The best order of 6 unequal ions in a linear harmonic trap

6 classical particles move on the x axis: 4 of kind A (charge q = 2, trap energy 1.5x²), 1 of kind B (charge q = 3, trap energy 0.5x²) and 1 of kind C (charge q = 4, trap energy 2x²). A pair at distance r adds qq′/r. Find the order in the ground state, and enclose its energy E₀.

Bounds, including the cost of other orders, are rounded outwards (lower ones down, upper ones up), and the closest rival's energy down and its slack up. Percentages come from the printed bounds.

Clusters first. Write each trap energy as kx²/2. The k total 17, so Lagrange's identity bounds the trap energy below by Σ_pairs kk′r²/34, and each pair can be minimized alone.
pair | number | energy | best r | minimum
AA | 6 | (9/34)r² + 4/r | 1.962 | 3.0577
AB | 4 | (3/34)r² + 6/r | 3.24 | 2.7781
AC | 4 | (6/17)r² + 8/r | 2.246 | 5.3423
BC | 1 | (2/17)r² + 12/r | 3.708 | 4.8538
So E₀ ≥ 55.68. The sum of a triple's three such pair energies has the minimum (certified as below) AAA 10.235 (×4), AAB 9.048 (×6), AAC 15.069 (×6), BAC 13.409 (×4). Each pair lies in 4 triples, and dividing the total by 4 gives E₀ ≥ 59.81. The 15 clusters of 4, divided by 6, give 62.96. The 6 clusters of 5, divided by 4, give 65.49.

In a fixed order each pair energy is convex in x′ − x, so it lies above its tangent at trial positions, a constant force qq′/r². The particles then decouple. With G the net force on one from the others, minimizing kx²/2 − Gx gives E ≥ E_trial − Σ (kx − G)²/(2k) for that whole order. Take BAAAAC at −3.61, −1.75, −0.82, 0.03, 0.89, 2.15. For each later particle, a row gives the distance, the pair energy and the force on that particle.
B₁ | 1.86, 3.22581, 1.734 | 2.79, 2.15054, 0.771 | 3.64, 1.64835, 0.453 | 4.5, 1.33333, 0.296 | 5.76, 2.08333, 0.362
A₂ | 0.93, 4.30108, 4.625 | 1.78, 2.24719, 1.262 | 2.64, 1.51515, 0.574 | 3.9, 2.05128, 0.526
A₃ | 0.85, 4.70588, 5.536 | 1.71, 2.33918, 1.368 | 2.97, 2.6936, 0.907
A₄ | 0.86, 4.65116, 5.408 | 2.12, 3.77358, 1.78
A₅ | 1.26, 6.34921, 5.039
particle | G | kx | slack
B₁ | −3.616 | −3.61 | 1.8×10⁻⁵
A₂ | −5.253 | −5.25 | 1.5×10⁻⁶
A₃ | −2.415 | −2.46 | 0.00034
A₄ | 0.063 | 0.09 | 0.00012
A₅ | 2.607 | 2.67 | 0.00066
C₆ | 8.614 | 8.6 | 2.5×10⁻⁵
The rows' pair energies sum to 10.44136 + 10.1147 + 9.73866 + 8.42474 + 6.34921, and the trap adds 22.55290. The minimum for BAAAAC is therefore in [67.6204, 67.6216].

trial for BAAAAC | lower | upper | gap/E₀
equal spacing 1.2 from −3.5, matched to the equilibrium | 52 | 72 | 30%
equilibrium rounded to 0.1 | 66.6 | 67.8 | 1.8%
equilibrium rounded to 0.01 | 67.6204 | 67.6216 | 0.0018%
equilibrium rounded to 0.001 | 67.621334 | 67.621421 | 0.00013%
Measured from the final upper bound, the cluster bounds leave 18%, 12%, 6.9% and 3.2%.

The closest rival, AAAACB, taken at −2.23, −1.26, −0.4, 0.44, 1.63, 3.81, has the unbalanced forces −0.018, 0.048, −0.146, 0.116, 0.04, −0.02, so it can't go below its energy less its slack, 68.907 − 0.007 = 68.9. Certifying all 15 orders (up to reflection) at their equilibria, in interval arithmetic, took 0.02 s.
rank | order | spacings | E, at least
1 | BAAAAC | 1.86, 0.93, 0.85, 0.86, 1.26 | 67.621413
2 | AAAACB | 0.97, 0.86, 0.85, 1.19, 2.17 | 68.90
3 | ACAAAB | 1.21, 1.12, 0.85, 0.93, 1.86 | 69.43
4 | AAACAB | 0.97, 0.86, 1.09, 1.18, 1.88 | 70.00
5 | AACAAB | 0.98, 1.10, 1.09, 0.94, 1.87 | 70.16
6 | ABAAAC | 0.97, 1.10, 0.84, 0.85, 1.25 | 75.98
7 | AAAABC | 0.96, 0.84, 0.82, 1.03, 1.28 | 77.83
8 | ABAACA | 0.97, 1.10, 0.85, 1.10, 1.20 | 77.89
9 | AACABA | 0.96, 1.08, 1.08, 1.11, 0.97 | 78.73
10 | AAACBA | 0.96, 0.85, 1.07, 1.36, 0.97 | 78.77
11 | AABAAC | 0.92, 0.91, 0.95, 0.84, 1.24 | 79.22
12 | AAABAC | 0.94, 0.83, 0.92, 0.93, 1.22 | 79.78
13 | AABACA | 0.92, 0.90, 0.96, 1.09, 1.18 | 81.22
14 | AAABCA | 0.94, 0.82, 0.92, 1.19, 1.16 | 81.91
15 | AABCAA | 0.92, 0.90, 1.21, 1.06, 0.95 | 82.21
The first equilibrium's energy is at most 67.621414. So 67.621413 ≤ E₀ ≤ 67.621414, and the ground state is BAAAAC. Any inequivalent order costs at least 1.2 more, about 1.8% of E₀.